Two proposed lower bounds for Nh⁹¹⁺

In atomic units and in the continuum, 22 electrons around a fixed charge 113 have H = Σ (pᵢ²/2 − 113/rᵢ) + Σ 1/rᵢⱼ, with 231 pairs. E is the lowest energy.
Test these claims.
(a) Two electrons in the bare 1s orbital repel by at least 1808/35, from ⟨r₁₂⟩ = 35/1808. Adding that to the bare shells, E ≥ −(12769/2)·(2 + 8/4 + 12/9) + 1808/35.
(b) Bazley's projection gives a pair a repulsion of at least 1808/35, from ⟨r₁₂⟩ = 35/1808. With 231 pairs added to the bare shells, E ≥ −(12769/2)·(2 + 8/4 + 12/9) + 231·1808/35.

Final and intermediate bounds are rounded outwards (lower ones down, upper ones up). Gaps come from the printed bounds.

1. A trial state. For this bound, take the filling 1s² 2p⁶ 2s² 3d¹⁰ 3s², which needn't be the atom's own. Average over determinants and drop exchange. By Newton's theorem each pair repels by at most ⟨1/r⟩ of its later member, so each subshell sees a point charge Z* and can be hydrogenic. Within a nodeless one there is a further factor 1 − C(4n, 2n)/16ⁿ, at most 5/8 for 1s, 0.73 for 2p and 0.78 for 3d. Some combination of hydrogenic 1s, 2s and 3s is orthogonal to the 1s and 2s already chosen, and serves as 3s with energy at most −Z*²/18; likewise for 2s.
1s²: Z* = 113 − 5/16 = 112.6875, energy −2·112.6875²/2 ≤ −12698
2p⁶: Z* = 113 − 2 − 2.5·0.73 = 109.175, energy −6·109.175²/8 ≤ −8939
2s²: Z* = 113 − 8 − 0.5 = 104.5, energy −2·104.5²/8 ≤ −2730
3d¹⁰: Z* = 113 − 10 − 4.5·0.78 = 99.49, energy −10·99.49²/18 ≤ −5499
3s²: Z* = 113 − 20 − 0.5 = 92.5, energy −2·92.5²/18 ≤ −950
The sum gives E ≤ −30816.

2. A bound that holds. Without repulsion the levels −12769/(2n²) fill as 2, 8, 12, so E ≥ −(12769/2)·(2 + 8/4 + 12/9) = −102152/3 ≥ −34051.

3. The claims.
(a) comes to −34000 (rounded down), and is sound. Bazley's projection gives Σ 1/rᵢⱼ ≥ (1808/35)n↑n↓ for the 1s occupations, and avoiding it by a move to n = 3 costs 51076/9.
(b) comes to −22118 (rounded down), and is false: the trial state lies at least 8698 below it. The projection only counts pairs with both electrons in 1s, and at most one of the 231 is there.

Result: −34000 ≤ E ≤ −30816. Relative to the trial state's total binding, 30816, the gaps are 10.5% (no repulsion) and 10.3% (claim (a)).